LiB⁷⁺ at a bond length of 4, lowest δ state: finding a lower bound with a short, complete proof

An electron moves around two fixed nuclei on the z axis: A, of charge 5, at z = −2, and B, of charge 3, at z = 2. The boron nucleus is A, not B. The electron's distances are a from A and b from B. E is the lowest level with angular momentum 2 about the z axis. In atomic units, without the constant Coulomb energy between A and B,
  H = −∇²/2 + V, with V = −5/a − 3/b.
A large variational calculation gives a computed E, which guides the searches but is not used in the proofs. The task is to prove a lower bound without a basis set, and to find an upper bound.

The configurations are |a − b| ≤ 4 ≤ a + b. Let c = (a² + b² − 16)/(2ab), the cosine of the angle between the directions to A and B. The lowest state is unique and has no nodes beyond those that its symmetry forces, so it is χ times a function of a and b, where χ = (x + iy)². As ∇²χ = 0, ∇²(χf) = χΔf, where Δf = ∇²f + 2∇χ·∇f/χ. Then
  |∇a|² = 1, |∇b|² = 1, ∇a·∇b = c, Δa = 6/a, Δb = 6/b.

The local energy of φ = χ exp(−S) is
  W = Hφ/φ = V + ΔS/2 − |∇S|²/2.
For any state ψ of this form, integration by parts gives ⟨ψ|H − W|ψ⟩ = ∫|∇ψ − ψ∇φ/φ|²/2 ≥ 0, so E ≥ inf W (Barta's inequality). Here S must be finite inside the region. It may have cusps, but no kink across a surface, which would add a delta function to W. To be checked by hand, the proof must be short, so allow at most 20 terms in the numerator of W minus a constant, as one fraction in a and b. Limits are for ε → 0⁺. Proved bounds are rounded outwards, the window comes from the printed bounds, and its percentage is rounded up.

A beam search adds simple terms to S one at a time, within that limit, with constants sized from the variational calculation. At each step it keeps up to three forms of S, judged by their gap to the computed E and the length of the numerator, and in all it tries about 20. The steps below retrace the winning form, and show in hindsight that all but the last fall short of the final bound. Each new term is compared with others that are picked afterwards, from those that do clearly worse, or from the best few of those that are too long for the search.

Start with S = αa + βb, for which
  W = (3α − 5)/a + 3(β − 1)/b − α²/2 − β²/2 − αβc.
A search over simple configurations finds a few that bound inf W from above.
  At a = 4 + ε, b = ε (at B), εW tends to C₁ = 3β − 3, which must not be negative.
  At a = 1, b = 5 (on the axis, on the side of A), W is W₁ = −α²/2 − αβ − β²/2 + 3α + 3β/5 − 28/5.
So inf W ≤ W₁ + 4C₁/5 = −α²/2 − αβ − β²/2 + 3α + 3β − 8 = −7/2 − (α + β − 3)²/2. Whatever the coefficients, that is at most −3.5.

Some candidates for a term γf, with all the coefficients optimized (computed):
  f | terms in the numerator | best γ | inf W
  ab/(a + b) | 20 | 1.6 | −2.26
  ln(5 + ab) | 20 | 3.3 | −2.34
  (a − b)⁴ | 37 | −0.0029 | −2.27
  (a − b)² | 15 | −0.061 | −2.17
The winning form has f = (a − b)², for which Δf = 28 − 12a/b − 12b/a − 4c, so that S = αa + βb + γ(a − b)².
The optimum has α ≈ 1.34, β ≈ 0.543 and γ ≈ −0.0607. To leave room to round the coefficients, aim for E ≥ −2.18.

Round the coefficients to fractions one at a time, optimizing the rest again. Repeat with larger denominators, and keep the shortest proof found. With S = 33a/25 + 14b/25 − 3(a − b)²/50,
  ∂S/∂a = 33/25 − 3(a − b)/25
  ∂S/∂b = 14/25 + 3(a − b)/25
  ΔS = 198/(25a) + 84/(25b) − 42/25 + 18a/(25b) + 18b/(25a) + 6c/25
Multiply W + 2.18 by D = 1250ab, which is positive, one part at a time:
  D(V + 2.18) = −3750a − 6250b + 2725ab
  DΔS/2 = −1200 + 2100a + 4950b + 525a² − 1050ab + 525b²
  D|∇S|²/2 = 9ab(11 − a + b)² + 3(11 − a + b)(14 + 3a − 3b)(−16 + a² + b²) + ab(14 + 3a − 3b)²
    = −7392 − 912a + 912b + 606a² + 997ab + 606b² + 57a³ − 171a²b + 171ab² − 57b³ − 9a⁴ + 36a³b − 54a²b² + 36ab³ − 9b⁴
  N = D(W + 2.18) = 6192 − 738a − 2212b − 81a² + 678ab − 81b² − 57a³ + 171a²b − 171ab² + 57b³ + 9a⁴ − 36a³b + 54a²b² − 36ab³ + 9b⁴
Put a = 4v + w and b = 4 − 4v + w, with 0 ≤ v ≤ 1 and w ≥ 0. Then
  N = 2000 − 20984v − 886w + 85632v² + 516w² − 102912v³ + 36864v⁴
    Its terms come closest to cancelling near v = 1, w = 0.86, so try simple squares, including some that are small there, and choose among them by linear programming:
    = 800(1 − 6v)²(1 − v)² + 151(1 − w)² + 460(1 − 6v)²(1 − v) + 320(1 − 5v)²(1 − v)² + 73(4 − 5w)²/5 + 177/5 + 36v + 32v² + 48v³ + 64v⁴
In the final forms, every term is a product of squares and of factors that are nonnegative in the allowed ranges, so W ≥ −2.18 everywhere, and E ≥ −2.18.

For an upper bound, try ψ = χP exp(−S), with S = α(a + b) and P a polynomial. With the parameters optimized (computed), a constant polynomial gives −1.8729. Add up to three more terms, one at a time, for as long as each closes at least 5% of the gap to the computed E and leaves the working short.
For the first of them, 13 candidates are tried. The best, and a few of those that do clearly worse, would give:
  (a − b)⁴: −1.9008
  b⁴: −2.0718
  a²: −1.9064
  (a − b)²: −1.9072
Keep b⁴.
The other 12 are tried for the next term, and are listed in the same way:
  b³: −2.0817
  a: −2.0718
  a⁴: −2.0721
  (a + b)²: −2.0741
Keep b³.
The other 11 are tried for the next term, and are listed in the same way:
  (a − b)⁴: −2.0821
  b: −2.0889
  b²: −2.0912
  a²: −2.0819
  (a + b)²: −2.0817
Keep b².

Take S = 3(a + b)/2 and P = 7 − 2b⁴ + 10b³ − 17b². By the variational principle E ≤ ⟨WP² + |∇P|²/2⟩/⟨P²⟩, where ⟨X⟩ is the mean of X with weight |χ|² exp(−2S). Here
  W = V + ΔS/2 − |∇S|²/2 = −1/(2a) + 3/(2b) − 9/4 − 9c/4
  P² = 49 − 238b² + 140b³ + 261b⁴ − 340b⁵ + 168b⁶ − 40b⁷ + 4b⁸
  |∇P|²/2 = 578b² − 1020b³ + 722b⁴ − 240b⁵ + 32b⁶
Put a = 2(λ + μ) and b = 2(λ − μ). The volume element times |χ|² is proportional to (1 − μ²)²(λ² − 1)²(λ² − μ²), with μ from −1 to 1 and λ from 1 to ∞. Every integrand is then a polynomial times exp(−kλ), and the integrals Aₙ of λⁿ exp(−kλ) obey Aₙ = A₀ + nAₙ₋₁/k.
With the exact means, ⟨P²⟩ ≈ 3940.47 and ⟨WP² + |∇P|²/2⟩ ≈ −8237.66, which proves E ≤ −2.0905.

Together, −2.18 ≤ E ≤ −2.0905, a window of 0.0895. The continuum for this symmetry starts at 0, so the state is bound, and the window is at most 4.3% of its binding energy.